# Aronszajn's intermediate Hamiltonians, which keep a few squares of a positive perturbation: 4 electrons in 4 orbitals of ortho-benzyne with its C5–H9 bond stretched to 1.20 Å

ortho-benzyne (C₆H₄, SMILES C1=CC#CC=C1, with its heavy atoms numbered from the left), with its C5–H9 bond stretched from 1.08 to 1.20 Å. Bond lengths in Å: C4–C5 1.36; C5–C6 1.41; C1–C6 1.39. We keep 4 electrons in 4 localized RHF/6-31G orbitals, and freeze the other 36. Filled in the mean field: 1 = σ(C5–H9), 2 = π(C1–C6–C5). Empty: 3 = π*(C4–C5–C6), 4 = σ*(C5–H9). The exchange integrals (pq|pq) listed below are rounded up, to keep the repulsion positive.

H = Σ h_pq E_pq + ½ Σ (pq|rs) (E_pq E_rs − δ_qr E_ps), where E_pq = a†_p↑ a_q↑ + a†_p↓ a_q↓. It is defined by these rounded integrals, in units of 5 millihartree, with h_pq = h_qp and (pq|rs) = (qp|rs) = (rs|pq). Any others are zero.
h11 = −372, h22 = −269, h33 = −220, h44 = −220, h14 = −23, h23 = 21
(11|11) = 131, (11|22) = 56, (11|33) = 76, (11|44) = 124, (22|22) = 78, (22|33) = 69, (22|44) = 55, (33|33) = 86, (33|44) = 76, (44|44) = 127
(12|12) = 2, (13|13) = 6, (14|14) = 33, (23|23) = 14, (24|24) = 2, (34|34) = 4
(11|14) = 3, (11|23) = −15, (22|14) = 11, (22|23) = 7, (33|14) = 19, (33|23) = −7, (44|14) = −1, (44|23) = −15
(12|13) = −3, (12|24) = 1, (12|34) = −2, (13|24) = −2, (13|34) = 4, (14|23) = −6, (24|34) = −2

Proved bounds are rounded outwards, and the gaps between them come from the printed numbers. Means, estimates and other approximate numbers below are rounded one at a time, so a list of them can miss its exact total in the last digit, and one that shows as zero may just be small.

Let E be the lowest energy of 4 electrons in a singlet. The plan is to write H = B + V, where B's spectrum is known and V is positive, and then to keep just enough of V. We use the whole space to decide what to keep. But the proof needs V's action on only a few states, so it also works when there are infinitely many, provided that B has only finitely many levels, and no continuum, below E. Write n1 = E_11, T12 = E_12 + E_21 and so on.

## A trial state

H is small enough to diagonalize numerically, so we use the ground state and its energy to choose a short trial state, allowing up to nine configurations and 30 determinants in all. For an upper bound, mix these configurations, where |2↑↓0⟩ means a†_1↑ a†_1↓ a†_2↑ a†_3↓ acting on the vacuum, and so on:
φ1 = |2200⟩
φ2 = |0202⟩
φ3 = |2020⟩
φ4 = |↑↑↓↓⟩ − 2|↑↓↑↓⟩ + |↑↓↓↑⟩ + |↓↑↑↓⟩ − 2|↓↑↓↑⟩ + |↓↓↑↑⟩
φ5 = |2↑↓0⟩ − |2↓↑0⟩
φ6 = |0220⟩
φ7 = |0022⟩
The determinant |2200⟩ has the energy −2·372 − 2·269 + 131 + 78 + 4·56 − 2·2 = −853. By the Slater–Condon rules, the lower triangle of ⟨φi|H + 853|φj⟩ is
φ1: 0
φ2: 33, 296
φ3: 14, 0, 178
φ4: −36, −24, −24, 2958
φ5: 2, 0, −26, 54, 180
φ6: 6, 4, 2, 12, 6, 287
φ7: 0, 14, 33, −36, 0, 2, 482
Take ψ = 100 φ1 − 11 φ2 − 8 φ3 + φ4 − 2 φ5 − 2 φ6 + φ7. Then ⟨ψ|H + 853|ψ⟩ = −53696 and ⟨ψ|ψ⟩ = 10210, so E ≤ −853 − 53696/10210 ≤ −858.25.

## Choosing the solvable part

Taking V to be the whole repulsion would leave a lowest energy of about −1304, which is far too low. So put only the repulsion of the density's fluctuation into V. That is ½ Σ (pq|rs) δE_pq δE_rs, with each δE measured from its mean in φ1, and an exact Cholesky factorization shows that it is a sum of squares. What it leaves of H is
−642 − 84 n1 − 49 n2 + 15 n3 + 55 n4 + 1.5 T14 + 7.5 T23
Squaring a_p ± a_q and its adjoint bounds each ±T_pq by n_p + n_q, by 4 − n_p − n_q, and so by 2. Use the first if φ1 has fewer than two electrons in p and q, the second if it has more, and otherwise 2. Putting those squares into V too leaves
B = −660 − 84 n1 − 49 n2 + 15 n3 + 55 n4

From here on, measure energies from −853, so that the upper bound from ψ is −5.25. With the occupations written in a row, the lowest of B's 20 singlet levels are
−73 for 2200, −9 for 2110, 26 for 1210, 31 for 2101, 55 for 2020
Each square that we keep will have rank one, so adding it to B can lift only one level past a given energy. So a tight bound needs a square for each level of B below E. If no level lies between E and the energy of ψ, that is two squares.

## Keeping one square

Since V = H − B is positive, the Cauchy–Schwarz inequality gives V ≥ V|ψ⟩⟨ψ|V/⟨ψ|V|ψ⟩. More generally, for several states u,
V ≥ Σ V|u_j⟩ (S⁻¹)_jk ⟨u_k|V, with S_jk = ⟨u_j|V|u_k⟩,
because the difference is (1 − R)† V (1 − R), for R = Σ |u_j⟩ (S⁻¹)_jk ⟨u_k|V. Call B plus the right-hand side H′. It acts on each u just as H does, so it is best to start with a good trial state.
For the normalized ψ, V has a mean of about 63.2, and Vψ has a length of about 71.3, with 88% of its weight on 2200 and 10% on 0202, leaving out any smaller parts.

The lowest levels of H′ are now about −9.04, −5.31 and 26.00. In its lowest state, the part of V that has been left out has a mean of about 97.38.

## The second square

Let w be the lowest state of H′, normalized, and V′ the part of V that is left out. Adding a state χ to the u raises the energy of w by ⟨χ|V′|w⟩²/⟨χ|V′|χ⟩, but the lowest level can't rise past the present second one. For each new square, we evaluate that formula for every configuration of up to six determinants that the u don't already span. The leading candidates are those in the top three, either by that formula or by their weight in w. Here are the leading candidates out of 20 configurations, with computed values.

|2200⟩: weight 0.010 in w, raises its energy by 0.50, new lowest level −8.79
|2↑↓0⟩ − |2↓↑0⟩: weight 0.990 in w, raises its energy by 97.37, new lowest level −5.38
|2020⟩: weight 0.000 in w, raises its energy by 2.76, new lowest level −8.12
|0202⟩: weight 0.000 in w, raises its energy by 0.00, new lowest level −9.04
|0↑↓2⟩ − |0↓↑2⟩: weight 0.000 in w, raises its energy by 8.82, new lowest level −5.51

Take χ1 = |2↑↓0⟩ − |2↓↑0⟩. For the normalized χ1, V has a mean of about 99.0, and Vχ1 has a length of about 107.6, with 85% of its weight on 2110, 9.4% on 0112 and 2.9% on 2020, leaving out any smaller parts.

The lowest levels of H′ are now about −5.38, 26.00 and 31.00. In its lowest state, the part of V that has been left out has a mean of about 0.14.
The lowest level is now within about 12% of the upper bound, which is our rule for stopping.

## Proving the bound

Completing squares in two different orders shows that the number of levels of H′ below L is the number of levels of B below L, less the number of negative eigenvalues of the Weinstein–Aronszajn matrix
W_jk = S_jk + ⟨u_j|V (B − L)⁻¹ V|u_k⟩.
Take L = −5.38, which has two levels of B below it. With the states as written, and not normalized, the lower triangle of W is about
ψ: −751
χ1: −1931, −5192
Gaussian elimination in exact arithmetic, on the unrounded matrix, gives pivots of about −751 and −223, of which two are negative. So H′ has no level below L, and E ≥ −853 − 5.38 = −858.38.

## Result

So −858.38 ≤ E ≤ −858.25 is proved for this Hamiltonian. The window is 0.13 wide (about 0.65 millihartree), against the 5.25 by which the upper bound lies below the mean-field determinant. Diagonalizing in floating point gives E ≈ −858.32, which isn't part of the proof.

# The same method for 4 electrons in 4 orbitals of ortho-benzyne with its C5–H9 bond stretched to 1.60 Å

ortho-benzyne (C₆H₄, SMILES C1=CC#CC=C1, with its heavy atoms numbered from the left), with its C5–H9 bond stretched from 1.08 to 1.60 Å. Bond lengths in Å: C4–C5 1.36; C5–C6 1.41; C1–C6 1.39. We keep 4 electrons in 4 localized RHF/6-31G orbitals, and freeze the other 36. Filled in the mean field: 1 = σ(C5–H9), 2 = π(C1–C6–C5). Empty: 3 = π*(C4–C5–C6), 4 = σ*(C5–H9). The exchange integrals (pq|pq) listed below are rounded up, to keep the repulsion positive.

H = Σ h_pq E_pq + ½ Σ (pq|rs) (E_pq E_rs − δ_qr E_ps), where E_pq = a†_p↑ a_q↑ + a†_p↓ a_q↓. It is defined by these rounded integrals, in units of 5 millihartree, with h_pq = h_qp and (pq|rs) = (qp|rs) = (rs|pq). Any others are zero.
h11 = −316, h22 = −262, h33 = −208, h44 = −234, h14 = −27, h23 = 17
(11|11) = 109, (11|22) = 52, (11|33) = 69, (11|44) = 108, (22|22) = 78, (22|33) = 70, (22|44) = 52, (33|33) = 86, (33|44) = 71, (44|44) = 114
(12|12) = 2, (13|13) = 5, (14|14) = 33, (23|23) = 15, (24|24) = 2, (34|34) = 4
(11|14) = 3, (11|23) = −13, (22|14) = 12, (22|23) = 7, (33|14) = 21, (33|23) = −8, (44|23) = −14
(12|13) = −2, (12|24) = 1, (12|34) = −2, (13|24) = −2, (13|34) = 4, (14|23) = −6, (24|34) = −2

Let E be the lowest energy of 4 electrons in a singlet.

## A trial state

H is small enough to diagonalize numerically, so we use the ground state and its energy to choose a short trial state, allowing up to nine configurations and 30 determinants in all. For an upper bound, mix these configurations, where |2↑↓0⟩ means a†_1↑ a†_1↓ a†_2↑ a†_3↓ acting on the vacuum, and so on:
φ1 = |2200⟩
φ2 = |0202⟩
φ3 = |2020⟩
φ4 = |↑↑↓↓⟩ − 2|↑↓↑↓⟩ + |↑↓↓↑⟩ + |↓↑↑↓⟩ − 2|↓↑↓↑⟩ + |↓↓↑↑⟩
φ5 = |0022⟩
φ6 = |0220⟩
φ7 = |2↑↓0⟩ − |2↓↑0⟩
The determinant |2200⟩ has the energy −2·316 − 2·262 + 109 + 78 + 4·52 − 2·2 = −765. By the Slater–Condon rules, the lower triangle of ⟨φi|H + 765|φj⟩ is
φ1: 0
φ2: 33, 169
φ3: 15, 0, 178
φ4: −36, −24, −24, 2244
φ5: 0, 15, 33, −36, 357
φ6: 5, 4, 2, 12, 2, 239
φ7: 0, 0, −30, 48, 0, 4, 184
Take ψ = 200 φ1 − 37 φ2 − 17 φ3 + 3 φ4 + 3 φ5 − 3 φ6 − 3 φ7. Then ⟨ψ|H + 765|ψ⟩ = −332161 and ⟨ψ|ψ⟩ = 41802, so E ≤ −765 − 332161/41802 ≤ −772.94.

## Choosing the solvable part

Taking V to be the whole repulsion would leave a lowest energy of about −1182, which is far too low. So put only the repulsion of the density's fluctuation into V. That is ½ Σ (pq|rs) δE_pq δE_rs, with each δE measured from its mean in φ1, and an exact Cholesky factorization shows that it is a sum of squares. What it leaves of H is
−582 − 68.5 n1 − 50.5 n2 + 15 n3 + 9.5 n4 − T14 + 7.5 T23
Squaring a_p ± a_q and its adjoint bounds each ±T_pq by n_p + n_q, by 4 − n_p − n_q, and so by 2. Use the first if φ1 has fewer than two electrons in p and q, the second if it has more, and otherwise 2. Putting those squares into V too leaves
B = −599 − 68.5 n1 − 50.5 n2 + 15 n3 + 9.5 n4

From here on, measure energies from −765, so that the upper bound from ψ is −7.94. With the occupations written in a row, the lowest of B's 20 singlet levels are
−72 for 2200, −12 for 2101, −6.5 for 2110, 6 for 1201, 11.5 for 1210
Each square that we keep will have rank one, so adding it to B can lift only one level past a given energy. So a tight bound needs a square for each level of B below E. If no level lies between E and the energy of ψ, that is two squares.

## Keeping one square

For the normalized ψ, V has a mean of about 57.5, and Vψ has a length of about 65.3, with 92% of its weight on 2200 and 6.5% on 0202, leaving out any smaller parts.

The lowest levels of H′ are now about −12.00, −8.11 and −6.48. In its lowest state, the part of V that has been left out has a mean of about 97.00.

## The second square

Here are the leading candidates out of 20 configurations, with computed values.

|2200⟩: weight 0.000 in w, raises its energy by 0.00, new lowest level −12.00
|2↑↓0⟩ − |2↓↑0⟩: weight 0.000 in w, raises its energy by 0.00, new lowest level −12.00
|2↑0↓⟩ − |2↓0↑⟩: weight 1.000 in w, raises its energy by 97.00, new lowest level −8.11
|20↑↓⟩ − |20↓↑⟩: weight 0.000 in w, raises its energy by 3.85, new lowest level −10.78
|↑↓02⟩ − |↓↑02⟩: weight 0.000 in w, raises its energy by 1.85, new lowest level −11.23

Take χ1 = |2↑0↓⟩ − |2↓0↑⟩. For the normalized χ1, V has a mean of about 97.0, and Vχ1 has a length of about 100.9, with 92% of its weight on 2101, 5.2% on 2011 and 1.9% on 1102, leaving out any smaller parts.

The lowest levels of H′ are now about −8.11, −6.48 and 6.01. In its lowest state, the part of V that has been left out has a mean of about 1.23.
The lowest level is now within about 12% of the upper bound, which is our rule for stopping.

## Proving the bound

Take L = −8.12, which has two levels of B below it. With the states as written, and not normalized, the lower triangle of W is about
ψ: −287
χ1: 0, −4632
Gaussian elimination in exact arithmetic, on the unrounded matrix, gives pivots of about −287 and −4632, of which two are negative. So H′ has no level below L, and E ≥ −765 − 8.12 = −773.12.

## Result

So −773.12 ≤ E ≤ −772.94 is proved for this Hamiltonian. The window is 0.18 wide (about 0.90 millihartree), against the 7.94 by which the upper bound lies below the mean-field determinant. Diagonalizing in floating point gives E ≈ −773.00, which isn't part of the proof.

# The same method for 4 electrons in 4 orbitals of ortho-benzyne with its C5–H9 bond stretched to 2.20 Å

ortho-benzyne (C₆H₄, SMILES C1=CC#CC=C1, with its heavy atoms numbered from the left), with its C5–H9 bond stretched from 1.08 to 2.20 Å. Bond lengths in Å: C4–C5 1.36; C5–C6 1.41; C1–C6 1.39. We keep 4 electrons in 4 localized RHF/6-31G orbitals, and freeze the other 36. Filled in the mean field: 1 = σ(C5–H9), 2 = π(C1–C6–C5). Empty: 3 = π*(C4–C5–C6), 4 = σ*(C5–H9). The exchange integrals (pq|pq) listed below are rounded up, to keep the repulsion positive.

H = Σ h_pq E_pq + ½ Σ (pq|rs) (E_pq E_rs − δ_qr E_ps), where E_pq = a†_p↑ a_q↑ + a†_p↓ a_q↓. It is defined by these rounded integrals, in millihartree, with h_pq = h_qp and (pq|rs) = (qp|rs) = (rs|pq). Any others are zero.
h11 = −1321, h22 = −1275, h33 = −979, h44 = −1136, h14 = −146, h23 = 62
(11|11) = 452, (11|22) = 234, (11|33) = 306, (11|44) = 456, (22|22) = 392, (22|33) = 349, (22|44) = 247, (33|33) = 433, (33|44) = 331, (44|44) = 490
(12|12) = 6, (13|13) = 16, (14|14) = 170, (23|23) = 71, (24|24) = 5, (34|34) = 17
(11|14) = 8, (11|23) = −53, (22|14) = 71, (22|23) = 36, (33|14) = 115, (33|23) = −39, (44|14) = 10, (44|23) = −60
(12|13) = −8, (12|24) = 5, (12|34) = −8, (13|24) = −8, (13|34) = 15, (14|23) = −32, (24|34) = −8

Let E be the lowest energy of 4 electrons in a singlet.

## A trial state

H is small enough to diagonalize numerically, so we use the ground state and its energy to choose a short trial state, allowing up to nine configurations and 30 determinants in all. For an upper bound, mix these configurations, where |2↑↓0⟩ means a†_1↑ a†_1↓ a†_2↑ a†_3↓ acting on the vacuum, and so on:
φ1 = |2200⟩
φ2 = |0202⟩
φ3 = |2020⟩
φ4 = |↑↓↑↓⟩ − |↑↓↓↑⟩ − |↓↑↑↓⟩ + |↓↑↓↑⟩
φ5 = |0022⟩
φ6 = |2↑↓0⟩ − |2↓↑0⟩
The determinant |2200⟩ has the energy −2·1321 − 2·1275 + 452 + 392 + 4·234 − 2·6 = −3424. By the Slater–Condon rules, the lower triangle of ⟨φi|H + 3424|φj⟩ is
φ1: 0
φ2: 170, 462
φ3: 71, 0, 901
φ4: 80, 32, 32, 2112
φ5: 0, 71, 170, 80, 1407
φ6: 0, 0, −150, −106, 0, 916
Take ψ = 100 φ1 − 33 φ2 − 8 φ3 − 3 φ4 + 3 φ5 − φ6. Then ⟨ψ|H + 3424|ψ⟩ = −709053 and ⟨ψ|ψ⟩ = 11200, so E ≤ −3424 − 709053/11200 ≤ −3487.3.

## Choosing the solvable part

Taking V to be the whole repulsion would leave a lowest energy of about −5378, which is far too low. So put only the repulsion of the density's fluctuation into V. That is ½ Σ (pq|rs) δE_pq δE_rs, with each δE measured from its mean in φ1, and an exact Cholesky factorization shows that it is a sum of squares. What it leaves of H is
−2624 − 271 n1 − 260 n2 + 62.5 n3 − 71 n4 − 7 T14 + 37.5 T23
Squaring a_p ± a_q and its adjoint bounds each ±T_pq by n_p + n_q, by 4 − n_p − n_q, and so by 2. Use the first if φ1 has fewer than two electrons in p and q, the second if it has more, and otherwise 2. Putting those squares into V too leaves
B = −2713 − 271 n1 − 260 n2 + 62.5 n3 − 71 n4

From here on, measure energies from −3424, so that the upper bound from ψ is −63.3. With the occupations written in a row, the lowest of B's 20 singlet levels are
−351 for 2200, −162 for 2101, −151 for 1201, −28.5 for 2110, −17.5 for 1210, 27 for 2002
Each square that we keep will have rank one, so adding it to B can lift only one level past a given energy. So a tight bound needs a square for each level of B below E. If no level lies between E and the energy of ψ, that is three squares.

## Keeping one square

For the normalized ψ, V has a mean of about 243, and Vψ has a length of about 276, with 97% of its weight on 2200, leaving out any smaller parts.

The lowest levels of H′ are now about −162.0, −151.0 and −64.4. In its lowest state, the part of V that has been left out has a mean of about 441.0.

## The second square

Here are the leading candidates out of 20 configurations, with computed values.

|2200⟩: weight 0.000 in w, raises its energy by 0.0, new lowest level −162.0
|2↑↓0⟩ − |2↓↑0⟩: weight 0.000 in w, raises its energy by 0.0, new lowest level −162.0
|2↑0↓⟩ − |2↓0↑⟩: weight 1.000 in w, raises its energy by 441.0, new lowest level −151.0
|20↑↓⟩ − |20↓↑⟩: weight 0.000 in w, raises its energy by 16.8, new lowest level −156.5
|↑↓02⟩ − |↓↑02⟩: weight 0.000 in w, raises its energy by 9.4, new lowest level −159.3

Take χ1 = |2↑0↓⟩ − |2↓0↑⟩. For the normalized χ1, V has a mean of about 441, and Vχ1 has a length of about 459, with 92% of its weight on 2101, 5.1% on 2011 and 2.1% on 1102, leaving out any smaller parts.

The lowest levels of H′ are now about −151.0, −64.4 and −28.1. In its lowest state, the part of V that has been left out has a mean of about 536.9.

## The third square

|2200⟩: weight 0.000 in w, raises its energy by 0.0, new lowest level −151.0
|2↑↓0⟩ − |2↓↑0⟩: weight 0.000 in w, raises its energy by 6.5, new lowest level −149.8
|↑20↓⟩ − |↓20↑⟩: weight 1.000 in w, raises its energy by 536.9, new lowest level −64.4
|↑02↓⟩ − |↓02↑⟩: weight 0.000 in w, raises its energy by 6.2, new lowest level −148.4
|0202⟩: weight 0.000 in w, raises its energy by 0.0, new lowest level −151.0

Take χ2 = |↑20↓⟩ − |↓20↑⟩. For the normalized χ2, V has a mean of about 537, and Vχ2 has a length of about 548, with 96% of its weight on 1201 and 1.7% on 1021, leaving out any smaller parts.

The lowest levels of H′ are now about −64.4, −29.8 and −17.6. In its lowest state, the part of V that has been left out has a mean of about 5.6.
The lowest level is now within about 12% of the upper bound, which is our rule for stopping.

## Proving the bound

Take L = −64.5, which has three levels of B below it. With the states as written, and not normalized, the lower triangle of W is about
ψ: −1079
χ1: 0, −2917
χ2: 404, 0, −5383
Gaussian elimination in exact arithmetic, on the unrounded matrix, gives pivots of about −1079, −2917 and −5231, of which three are negative. So H′ has no level below L, and E ≥ −3424 − 64.5 = −3488.5.

## Result

So −3488.5 ≤ E ≤ −3487.3 is proved for this Hamiltonian. The window is 1.2 millihartree wide, against the 63.3 by which the upper bound lies below the mean-field determinant. Diagonalizing in floating point gives E ≈ −3487.6, which isn't part of the proof.

# The same method for one Be–C σ bond and one C–N π bond of the molecule N#[C][Be][C]#N with its Be–C4 bond stretched to 2.90 Å

The molecule C₂BeN₂ (SMILES N#[C][Be][C]#N, with its heavy atoms numbered from the left), with its Be–C4 bond stretched from 1.68 to 2.90 Å. Bond lengths in Å: C4–N5 1.15. We keep 4 electrons in 4 localized RHF/6-31G orbitals, and freeze the other 26. Filled in the mean field: 1 = σ(Be–C4), 2 = π(C4–N5). Empty: 3 = σ*(Be–C4), 4 = π*(C4–N5). The exchange integrals (pq|pq) listed below are rounded up, to keep the repulsion positive.

H = Σ h_pq E_pq + ½ Σ (pq|rs) (E_pq E_rs − δ_qr E_ps), where E_pq = a†_p↑ a_q↑ + a†_p↓ a_q↓. It is defined by these rounded integrals, in units of 5 millihartree, with h_pq = h_qp and (pq|rs) = (qp|rs) = (rs|pq). Any others are zero.
h11 = −339, h22 = −325, h33 = −225, h44 = −260, h13 = 59, h24 = −27
(11|11) = 103, (11|22) = 71, (11|33) = 75, (11|44) = 80, (22|22) = 103, (22|33) = 49, (22|44) = 104, (33|33) = 80, (33|44) = 54, (44|44) = 111
(12|12) = 6, (13|13) = 21, (14|14) = 10, (23|23) = 2, (24|24) = 32, (34|34) = 3
(11|13) = −23, (11|24) = 21, (22|13) = −19, (22|24) = −9, (33|24) = 12, (44|13) = −23, (44|24) = −4
(12|14) = 7, (12|23) = −2, (12|34) = −3, (13|24) = −8, (14|23) = −3, (14|34) = −5, (23|34) = 2

Let E be the lowest energy of 4 electrons in a singlet.

## A trial state

H is small enough to diagonalize numerically, so we use the ground state and its energy to choose a short trial state, allowing up to nine configurations and 30 determinants in all. For an upper bound, mix these configurations, where |↑2↓0⟩ means a†_1↑ a†_2↑ a†_2↓ a†_3↓ acting on the vacuum, and so on:
φ1 = |2200⟩
φ2 = |2002⟩
φ3 = |0220⟩
φ4 = |↑↓↑↓⟩ − |↑↓↓↑⟩ − |↓↑↑↓⟩ + |↓↑↓↑⟩
φ5 = |↑2↓0⟩ − |↓2↑0⟩
φ6 = |0022⟩
φ7 = |0202⟩
φ8 = |↑0↓2⟩ − |↓0↑2⟩
φ9 = |2↑0↓⟩ − |2↓0↑⟩
The determinant |2200⟩ has the energy −2·339 − 2·325 + 103 + 103 + 4·71 − 2·6 = −850. By the Slater–Condon rules, the lower triangle of ⟨φi|H + 850|φj⟩ is
φ1: 0
φ2: 32, 166
φ3: 21, 0, 125
φ4: 22, 4, 4, 442
φ5: 0, 0, 46, 30, 134
φ6: 0, 21, 32, 22, 0, 281
φ7: 10, 6, 3, −6, −10, 2, 246
φ8: 0, −10, 0, −10, 64, 36, −4, 456
φ9: −2, 8, 0, 14, −26, 0, −14, −26, 224
Take ψ = 100 φ1 − 18 φ2 − 19 φ3 − 5 φ4 + 7 φ5 + 4 φ6 − 3 φ7 − 2 φ8 + 2 φ9. Then ⟨ψ|H + 850|ψ⟩ = −122831 and ⟨ψ|ψ⟩ = 10924, so E ≤ −850 − 122831/10924 ≤ −861.24.

## Choosing the solvable part

Taking V to be the whole repulsion would leave a lowest energy of about −1398, which is far too low. So put only the repulsion of the density's fluctuation into V. That is ½ Σ (pq|rs) δE_pq δE_rs, with each δE measured from its mean in φ1, and an exact Cholesky factorization shows that it is a sum of squares. What it leaves of H is
−696 − 61 n1 − 48.5 n2 − 30 n3 + 30 n4 − 10 T13 − T24
Squaring a_p ± a_q and its adjoint bounds each ±T_pq by n_p + n_q, by 4 − n_p − n_q, and so by 2. Use the first if φ1 has fewer than two electrons in p and q, the second if it has more, and otherwise 2. Putting those squares into V too leaves
B = −718 − 61 n1 − 48.5 n2 − 30 n3 + 30 n4

From here on, measure energies from −850, so that the upper bound from ψ is −11.24. With the occupations written in a row, the lowest of B's 20 singlet levels are
−87 for 2200, −68.5 for 2110, −56 for 1210, −50 for 2020, −37.5 for 1120, −25 for 0220, −8.5 for 2101, 4 for 1201, 10 for 2011
Each square that we keep will have rank one, so adding it to B can lift only one level past a given energy. So a tight bound needs a square for each level of B below E. If no level lies between E and the energy of ψ, that is six squares.

## Keeping one square

For the normalized ψ, V has a mean of about 67.1, and Vψ has a length of about 74.7, with 94% of its weight on 2200 and 4.0% on 2002, leaving out any smaller parts.

The lowest levels of H′ are now about −68.50, −56.14 and −50.02. In its lowest state, the part of V that has been left out has a mean of about 109.50.

## The second square

Here are the leading candidates out of 20 configurations, with computed values.

|2200⟩: weight 0.000 in w, raises its energy by 0.00, new lowest level −68.50
|2↑↓0⟩ − |2↓↑0⟩: weight 1.000 in w, raises its energy by 109.50, new lowest level −56.14
|2↑0↓⟩ − |2↓0↑⟩: weight 0.000 in w, raises its energy by 0.00, new lowest level −68.50
|20↑↓⟩ − |20↓↑⟩: weight 0.000 in w, raises its energy by 4.17, new lowest level −66.87
|↑↓20⟩ − |↓↑20⟩: weight 0.000 in w, raises its energy by 2.84, new lowest level −68.04

Take χ1 = |2↑↓0⟩ − |2↓↑0⟩. For the normalized χ1, V has a mean of about 109.5, and Vχ1 has a length of about 114.5, with 92% of its weight on 2110, 3.7% on 2011 and 3.4% on 1120, leaving out any smaller parts.

The lowest levels of H′ are now about −56.14, −50.02 and −39.04. In its lowest state, the part of V that has been left out has a mean of about 122.44.

## The third square

|2200⟩: weight 0.007 in w, raises its energy by 2.62, new lowest level −55.48
|2020⟩: weight 0.000 in w, raises its energy by 0.08, new lowest level −56.13
|↑2↓0⟩ − |↓2↑0⟩: weight 0.992 in w, raises its energy by 122.36, new lowest level −50.02
|↑0↓2⟩ − |↓0↑2⟩: weight 0.000 in w, raises its energy by 8.05, new lowest level −52.25
|0220⟩: weight 0.000 in w, raises its energy by 5.97, new lowest level −55.20

Take χ2 = |↑2↓0⟩ − |↓2↑0⟩. For the normalized χ2, V has a mean of about 123.0, and Vχ2 has a length of about 133.3, with 85% of its weight on 1210, 6.0% on 0220 and 5.8% on 1012, leaving out any smaller parts.

The lowest levels of H′ are now about −50.02, −39.04 and −28.48. In its lowest state, the part of V that has been left out has a mean of about 212.58.

## The fourth square

|2200⟩: weight 0.001 in w, raises its energy by 0.05, new lowest level −50.01
|2020⟩: weight 0.999 in w, raises its energy by 212.57, new lowest level −39.04
|2002⟩: weight 0.000 in w, raises its energy by 0.07, new lowest level −49.98
|0↑2↓⟩ − |0↓2↑⟩: weight 0.000 in w, raises its energy by 0.61, new lowest level −49.81
|0022⟩: weight 0.000 in w, raises its energy by 0.66, new lowest level −49.72

Take χ3 = |2020⟩. For the normalized χ3, V has a mean of about 213.0, and Vχ3 has a length of about 213.8, with 99% of its weight on 2020, leaving out any smaller parts.

The lowest levels of H′ are now about −39.04, −28.49 and −11.59. In its lowest state, the part of V that has been left out has a mean of about 140.29.

## The fifth square

|20↑↓⟩ − |20↓↑⟩: weight 0.001 in w, raises its energy by 0.06, new lowest level −39.02
|↑↓20⟩ − |↓↑20⟩: weight 0.930 in w, raises its energy by 140.18, new lowest level −28.49
|↑02↓⟩ − |↓02↑⟩: weight 0.000 in w, raises its energy by 3.24, new lowest level −38.01
|02↑↓⟩ − |02↓↑⟩: weight 0.000 in w, raises its energy by 0.13, new lowest level −38.99
|0↑↓2⟩ − |0↓↑2⟩: weight 0.000 in w, raises its energy by 0.41, new lowest level −38.82

Take χ4 = |↑↓20⟩ − |↓↑20⟩. For the normalized χ4, V has a mean of about 155.5, and Vχ4 has a length of about 158.7, with 96% of its weight on 1120, 2.1% on 1021 and 1.7% on 2110, leaving out any smaller parts.

The lowest levels of H′ are now about −28.49, −11.59 and −9.18. In its lowest state, the part of V that has been left out has a mean of about 129.80.

## The sixth square

|2200⟩: weight 0.056 in w, raises its energy by 73.92, new lowest level −11.63
|2↑0↓⟩ − |2↓0↑⟩: weight 0.002 in w, raises its energy by 0.13, new lowest level −28.47
|0220⟩: weight 0.832 in w, raises its energy by 129.09, new lowest level −11.60
|0022⟩: weight 0.000 in w, raises its energy by 6.59, new lowest level −25.27

Take χ5 = |0220⟩. For the normalized χ5, V has a mean of about 150.0, and Vχ5 has a length of about 160.2, with 88% of its weight on 0220, 4.1% on 1210, 4.0% on 0022 and 1.7% on 2200, leaving out any smaller parts.

The lowest levels of H′ are now about −11.60, −9.59 and −0.03. In its lowest state, the part of V that has been left out has a mean of about 0.88.
The lowest level is now within about 12% of the upper bound, which is our rule for stopping.

## Proving the bound

Take L = −11.61, which has six levels of B below it. With the states as written, and not normalized, the lower triangle of W is about
ψ: −842
χ1: 0, −186
χ2: 311, 0, −452
χ3: −570, 0, −69.2, −965
χ4: 0, 300, 0, 0, −1550
χ5: 736, 0, −588, −100, 0, −1542
Gaussian elimination in exact arithmetic, on the unrounded matrix, gives pivots of about −842, −186, −337, −347, −1068 and −279, of which six are negative. So H′ has no level below L, and E ≥ −850 − 11.61 = −861.61.

## Result

So −861.61 ≤ E ≤ −861.24 is proved for this Hamiltonian. The window is 0.37 wide (about 1.9 millihartree), against the 11.24 by which the upper bound lies below the mean-field determinant. Diagonalizing in floating point gives E ≈ −861.36, which isn't part of the proof.